Certifying the spin gap of a complete bipartite graph of 2 and 4 sites in the attractive Hubbard model

The six sites have one orbital each, and the eight bonds are 2–3, 1–3, 1–4, 1–5, 1–6, 2–4, 2–5 and 2–6. The Hamiltonian is H = −t Σ hᵢⱼ + U Σ nᵢ↑nᵢ↓, where hᵢⱼ = Σσ (c†ᵢσ cⱼσ + h.c.) hops along a bond. Here t = 1 and U = −4, so energies are in units of t.

For six electrons in this finite lattice model, E(S) is the lowest energy with total spin S. Which spin lies lowest, and by how much?

Bounds are rounded outwards (lower ones down, upper ones up, after a tiny safety margin that can shift even round values). Gaps and percentages come from the rounded numbers.

The one-electron levels are ±2.828 and 0 (four times), so six free electrons leave an open shell, with four in the four orbitals at 0. Lieb's theorem for attraction gives a singlet ground state, but not the size of the gap.

S | multiplets | free electrons | E(S) ≤ (numerical eigenvector)
0 | 175 | −5.66 | −15.305
1 | 189 | −5.66 | −12.692
2 | 35 | −5.66 | −9.173
3 | 1 | 0.00 | 0.001

The trial states suggest Δ = E(1) − E(0) ≈ 2.613, but a positive lower bound on Δ needs a lower bound on E(1) above −15.305. We minimize ⟨H⟩ over moments for which ⟨A†B⟩ is a positive semidefinite matrix, and verify the dual solution in interval arithmetic. The sector enters as ⟨A†Z⟩ = 0 for Z = Σnᵢ − 6 and the total Sᶻ − S and S⁺, which annihilate a multiplet's top state. Moments are averaged over particle–hole conjugation and the 48 permutations of the sites that preserve H. Rung 0 draws A and B from 1, cᵢσ, nᵢ, nᵢ↑nᵢ↓, cᵢ↑cᵢ↓ and the spins Sᵢ, and each later rung adds a family, all together with adjoints, spin-rotated images and i ↔ j.

rung | added | moments | seconds | E(0) ≥ | E(1) ≥ | Δ ≥ | Δ ≤
0 | – | 15 and 26 | 0.08 | −17.657 | −13.657 | 1.648 | 4.965
1 | nᵢ↓cᵢ↑ on the 6 sites | 18 and 33 | 0.08 | −16.001 | −13.132 | 2.173 | 3.309
2 | c†ⱼ↓cᵢ↑cᵢ↓ on the 8 bonds | 25 and 50 | 0.1 | −15.890 | −12.988 | 2.317 | 3.198
3 | nᵢcⱼ↑ on the 8 bonds | 34 and 67 | 0.1 | −15.391 | −12.817 | 2.488 | 2.699
4 | c†ᵢσ cⱼσ′ and cᵢσ cⱼσ′ on the 8 bonds | 41 and 81 | 0.2 | −15.386 | −12.742 | 2.563 | 2.694
5 | c†ₖ↓cᵢ↑cᵢ↓ on the 7 pairs i, k two bonds apart | 46 and 93 | 0.2 | −15.333 | −12.713 | 2.592 | 2.641
6 | nᵢcₖ↑ on the 7 pairs i, k two bonds apart | 47 and 100 | 0.3 | −15.326 | −12.706 | 2.599 | 2.634
7 | Sᶻᵢcⱼ↑ + S⁻ᵢcⱼ↓ on the 8 bonds | 58 and 125 | 0.3 | −15.324 | −12.704 | 2.601 | 2.632
8 | the spin-½ parts of c†cc, one factor per site, on the 16 connected triples | 70 and 166 | 1.0 | −15.306 | −12.695 | 2.610 | 2.614

Rung 0 is the first to prove Δ > 0, and the last bracket is 0.15% as wide as the expected gap. For the other spins, rung 0 without the condition on S⁺ gives E(S) ≥ −9.657 for all S ≥ 2. So the ground state is a singlet, and these bounds put every other spin at least 2.610 higher. Here the sectors are small enough for verified Cholesky factorizations of H − E. With the numerical eigenvectors they give −15.3056 ≤ E(0) ≤ −15.3055 and −12.6925 ≤ E(1) ≤ −12.6924, so 2.6130 ≤ Δ ≤ 2.6132. The differences of each rung's two lower bounds, 2.869, 2.902, 2.574, 2.644, 2.620, 2.620, 2.620 and 2.611 from rung 1 on, are only estimates. At rung 8, a rotation-invariant mixture with only ⟨S²⟩ ≥ 2 has 70 moments and gives E(1) ≥ −13.804, a loss of 1.109. Keeping Sᶻ = 1 but dropping the condition on S⁺ gives −12.695, with no loss at these digits.

Some uncertified moments at rung 8, beside the symmetry-averaged trial states', are:

moment | S = 0, optimum | S = 0, trial | S = 1, optimum | S = 1, trial
⟨Sᶻ₁⟩ | 0.000 | 0.000 | 0.253 | 0.253
⟨Sᶻ₃⟩ | 0.000 | 0.000 | 0.124 | 0.124
⟨h₁₃⟩ | 0.615 | 0.615 | 0.651 | 0.651
electrons per orbital at −2.828 | 1.870 | 1.870 | 1.920 | 1.920
electrons per orbital at 0.000 | 1.000 | 1.000 | 1.000 | 1.000
electrons per orbital at 2.828 | 0.130 | 0.130 | 0.080 | 0.080

For other values of U the first rungs give these lower bounds on Δ.

U | E(0) ≤ | E(1) ≤ | difference | rung 1 | rung 2 | rung 3 | rung 4 | rung 5 | rung 6 | rung 7 | rung 8
−8 | −26.147 | −20.352 | 5.795 | 5.354 | 5.503 | 5.652 | 5.736 | 5.770 | 5.777 | 5.783 | 5.792
−2 | −10.278 | −9.030 | 1.248 | 0.909 | 1.012 | 1.146 | 1.211 | 1.229 | 1.237 | 1.239 | 1.246
1 | −4.700 | −4.908 | −0.208 | −0.456 | −0.452 | −0.392 | −0.390 | −0.307 | −0.213 | −0.210 | −0.210
2 | −3.941 | −4.278 | −0.337 | −0.743 | −0.734 | −0.634 | −0.626 | −0.492 | −0.351 | −0.338 | −0.338
4 | −2.881 | −3.305 | −0.424 | −0.967 | −0.947 | −0.818 | −0.789 | −0.619 | −0.457 | −0.427 | −0.425
8 | −1.780 | −2.147 | −0.367 | −0.871 | −0.845 | −0.728 | −0.681 | −0.540 | −0.411 | −0.371 | −0.368
16 | −0.967 | −1.196 | −0.229 | −0.541 | −0.528 | −0.455 | −0.414 | −0.346 | −0.254 | −0.231 | −0.230